Density-matrix bounds for InS as its bond stretches, (7e, 7o)

The bond length is set to r = 2, 2.3, 2.8, 3.3 and 3.9 Å. At each point H is the Coulomb Hamiltonian of 7 electrons in the 7 natural orbitals of a ²A₁ CASSCF/def2-SVP (core potential on In) solution, with 15 inner orbitals (8 a₁, 1 a₂, 3 b₁, 3 b₂) kept full. The orbitals are instead those of ²B₁ at 2.8, 3.3 and 3.9 Å. This finite model is defined by its integrals in double precision, and its lower bounds say nothing about the continuum.

Orbitals at 2.3 Å (C2v labels; main atomic weights):
1 (b₁), 2 (b₂): π; S 3p 84%, In 5p 15%
3 (a₁): σ; In 5s 50%, S 3p 40%
4 (a₁): nonbonding σ; S 3p 35%, In 5p 33%, In 5s 30%
5 (b₁), 6 (b₂): π*; In 5p 71%, S 3p 15%, non-valence 14%
7 (a₁): σ*; In 5p 40%, S 3p 21%, non-valence 25%

E(r) is H's lowest doublet eigenvalue, in millihartree (mEh) from −586.612 hartree. The correlation energy will mean its depth below Φ, the high-spin determinant of these orbitals with most weight in that state. How do the lower bounds hold up along this path, and what do they prove about its shape?

Energy bounds are rounded outwards (lower ones down, upper ones up). The gaps and percentages that follow come from the printed numbers.

⟨H⟩ is linear in the one- and two-electron density matrices (the moments), so its minimum under conditions that every state obeys is a lower bound, here certified in interval arithmetic. The minimizing moments are called the optimum. With annihilators a, occupations n = a†a and their total N, ⟨B†B⟩ ≥ 0 for any linear combination B of monomials aa (D), a†a† (Q) or a†a (G). For aaa (T1) or a†aa (T2), the three-electron terms cancel in ⟨B†B + BB†⟩ ≥ 0. With S_z = S = 1/2, the sum rules are ⟨X(N↑ − 4)⟩ = ⟨X(N↓ − 3)⟩ = ⟨XS₊⟩ = 0 for X = 1 or a†a.

Full CI gives the trial state Ψ, which is numerically exact, so the gaps below are the lower bounds' own slack.
r | state | natural occupations | weight of Φ | correlation energy | E ≤
2 Å | ²A₁ | 1.97 1.97 1.96 1.01 0.04 0.04 0.02 | 0.95 | 60.1 | −29.792
2.3 Å | ²A₁ | 1.96 1.96 1.95 1.01 0.05 0.05 0.03 | 0.93 | 67.0 | −66.812
2.8 Å | ²B₁ | 1.98 1.97 1.93 1.00 0.05 0.04 0.03 | 0.93 | 41.7 | −57.785
3.3 Å | ²B₁ | 1.97 1.94 1.91 1.00 0.09 0.05 0.04 | 0.91 | 46.2 | −28.549
3.9 Å | ²B₁ | 1.96 1.93 1.77 1.00 0.23 0.06 0.04 | 0.82 | 58.7 | 2.753

Lower bounds, with each gap as a share of the correlation energy:
r | DQ | DQG | DQG+T1 | DQG+T1+T2
2 Å | −309 (465%) | −35.74 (9.9%) | −31.85 (3.4%) | −29.954 (0.27%)
2.3 Å | −417 (523%) | −74.65 (12%) | −70.01 (4.8%) | −67.122 (0.46%)
2.8 Å | −530 (1132%) | −67.22 (23%) | −61.97 (10%) | −57.957 (0.41%)
3.3 Å | −659 (1365%) | −39.20 (23%) | −34.15 (12%) | −28.777 (0.49%)
3.9 Å | −770 (1316%) | −7.98 (18%) | −3.99 (11%) | 2.291 (0.79%)
mean seconds | 0.3 | 0.5 | 1 | 5.9

Next is the DQG optimum, uncertified. An eigenvalue is the least value of a condition's mean square over B with coefficients of norm 1 (– if above −10⁻⁵). At 2.8 Å, 3.3 Å and 3.9 Å another doublet is so close that the optimum may resemble a mixture of states.
r | DQG gap | largest difference from Ψ's occupations | T1 eigenvalue | T2 eigenvalue | gap closed by T1
2 Å | 5.948 | 0.0093 | −0.0074 | −0.011 | 65%
2.3 Å | 7.838 | 0.032 | −0.0092 | −0.014 | 59%
2.8 Å | 9.435 | 0.096 | −0.016 | −0.021 | 56%
3.3 Å | 10.651 | 0.11 | −0.025 | −0.034 | 47%
3.9 Å | 10.733 | 0.10 | −0.030 | −0.048 | 37%

At 2.3 Å, Ψ has the leading weights |2221000⟩ 0.928, |2211001⟩ 0.011, |1121110⟩ 0.0095 (digits are occupations of that point's natural orbitals, in order). The DQG optimum violates T2, for example on orbitals 1, 2 [π] and 5, 6 [π*]. Take B₁ = a†₂↓a₆↑a₁↑ and B₂ = a†₆↓a₆↑a₅↑ (braces are anticommutators).
rounded mean of | Ψ | DQG
{B₁†, B₁} = n₁↑(1−n₂↓)n₆↑ + (1−n₁↑)n₂↓(1−n₆↑) = n₂↓ − n₁↑n₂↓ + n₁↑n₆↑ − n₂↓n₆↑ | 0.023 | 0.034
{B₂†, B₂} = n₅↑n₆↑(1−n₆↓) + (1−n₅↑)(1−n₆↑)n₆↓ | 0.009 | −0.001
{B₁†, B₂} = [n₆↑ + (1−n₆↑)]a†₁↑a†₆↓a₅↑a₂↓ = a†₁↑a†₆↓a₅↑a₂↓ | −0.013 | −0.013
The last column's −0.001 for B₂ is already impossible, and the cross term makes it worse. For B = B₁ + 2B₂, ⟨B†B + BB†⟩ = 0.034 − 4×0.001 − 4×0.013 = −0.022, against 0.007 in Ψ. Alone, this 2×2 block gives E ≥ −74.54, closing 1.4% of the gap.

That optimum also violates T1, for example on orbitals 1 [π], 3 [σ] and 5 [π*]. Take B₁ = a₅↓a₃↓a₃↑ and B₂ = a₅↓a₁↓a₁↑.
rounded mean of | Ψ | DQG
{B₁†, B₁} = n₃↑n₃↓n₅↓ + (1−n₃↑)(1−n₃↓)(1−n₅↓) = 1 − n₃↑ − n₃↓ − n₅↓ + n₃↑n₃↓ + n₃↑n₅↓ + n₃↓n₅↓ | 0.018 | 0.019
{B₂†, B₂} = n₁↑n₁↓n₅↓ + (1−n₁↑)(1−n₁↓)(1−n₅↓) | 0.003 | −0.001
{B₁†, B₂} = [n₅↓ + (1−n₅↓)]a†₃↑a†₃↓a₁↓a₁↑ = a†₃↑a†₃↓a₁↓a₁↑ | 0.006 | 0.009
The last column's −0.001 for B₂ is already impossible, and the cross term makes it worse. For B = B₁ − 2B₂, ⟨B†B + BB†⟩ = 0.019 − 4×0.001 − 4×0.009 = −0.021, against 0.006 in Ψ. Alone, this 2×2 block gives E ≥ −74.55, closing 1.3% of the gap.

At 3.9 Å, where the DQG gap is largest in mEh, Ψ has the leading weights |2221000⟩ 0.817, |2201200⟩ 0.068, |2211100⟩ 0.045. The DQG optimum violates T1, for example on orbitals 2 [In 5sσ], 5 [σ*] and 7 [In 5pπ]. For B = a₇↓a₅↑a₂↓, {B†, B} = n₂↓n₅↑n₇↓ + (1−n₂↓)(1−n₅↑)(1−n₇↓) = 1 − n₂↓ − n₅↑ − n₇↓ + n₂↓n₅↑ + n₂↓n₇↓ + n₅↑n₇↓ has the mean 0.012 in Ψ, but −0.012 in that optimum. Alone, this inequality gives E ≥ −7.83, closing 1.4% of the gap.

That optimum also violates T2, for example on orbitals 1 [S 3pπ], 3 [σ], 4 [S 3pπ], 5 [σ*] and 6 [In 5pπ]. Take B₁ = a†₃↑a₆↓a₄↓ and B₂ = a†₅↑a₄↓a₁↓.
rounded mean of | Ψ | DQG
{B₁†, B₁} = (1−n₃↑)n₄↓n₆↓ + n₃↑(1−n₄↓)(1−n₆↓) = n₃↑ − n₃↑n₄↓ − n₃↑n₆↓ + n₄↓n₆↓ | 0.851 | 0.822
{B₂†, B₂} = n₁↓n₄↓(1−n₅↑) + (1−n₁↓)(1−n₄↓)n₅↑ | 0.010 | −0.001
{B₁†, B₂} = −[n₄↓ + (1−n₄↓)]a†₅↑a†₆↓a₃↑a₁↓ = −a†₅↑a†₆↓a₃↑a₁↓ | 0.060 | 0.109
The last column's −0.001 for B₂ is already impossible, and the cross term makes it worse. For B = B₁ − 5B₂, ⟨B†B + BB†⟩ = 0.822 − 25×0.001 − 10×0.109 = −0.293, against 0.501 in Ψ. Alone, this 2×2 block gives E ≥ −7.92, closing 0.6% of the gap.

One point's lower bound and another's upper bound enclose E(3.9 Å) − E(2.3 Å), which the trial energies put at 69.565.
conditions | at least | at most | width over that
DQG | −7.98 − (−66.812) = 58.832 | 2.753 − (−74.65) = 77.403 | 27%
DQG+T1 | −3.99 − (−66.812) = 62.822 | 2.753 − (−70.01) = 72.763 | 14%
DQG+T1+T2 | 2.291 − (−66.812) = 69.103 | 2.753 − (−67.122) = 69.875 | 1.1%
DQG+T1 proves that 2.3 Å is the lowest of these points in this orbital space, whereas DQG cannot rule out 2.8 Å.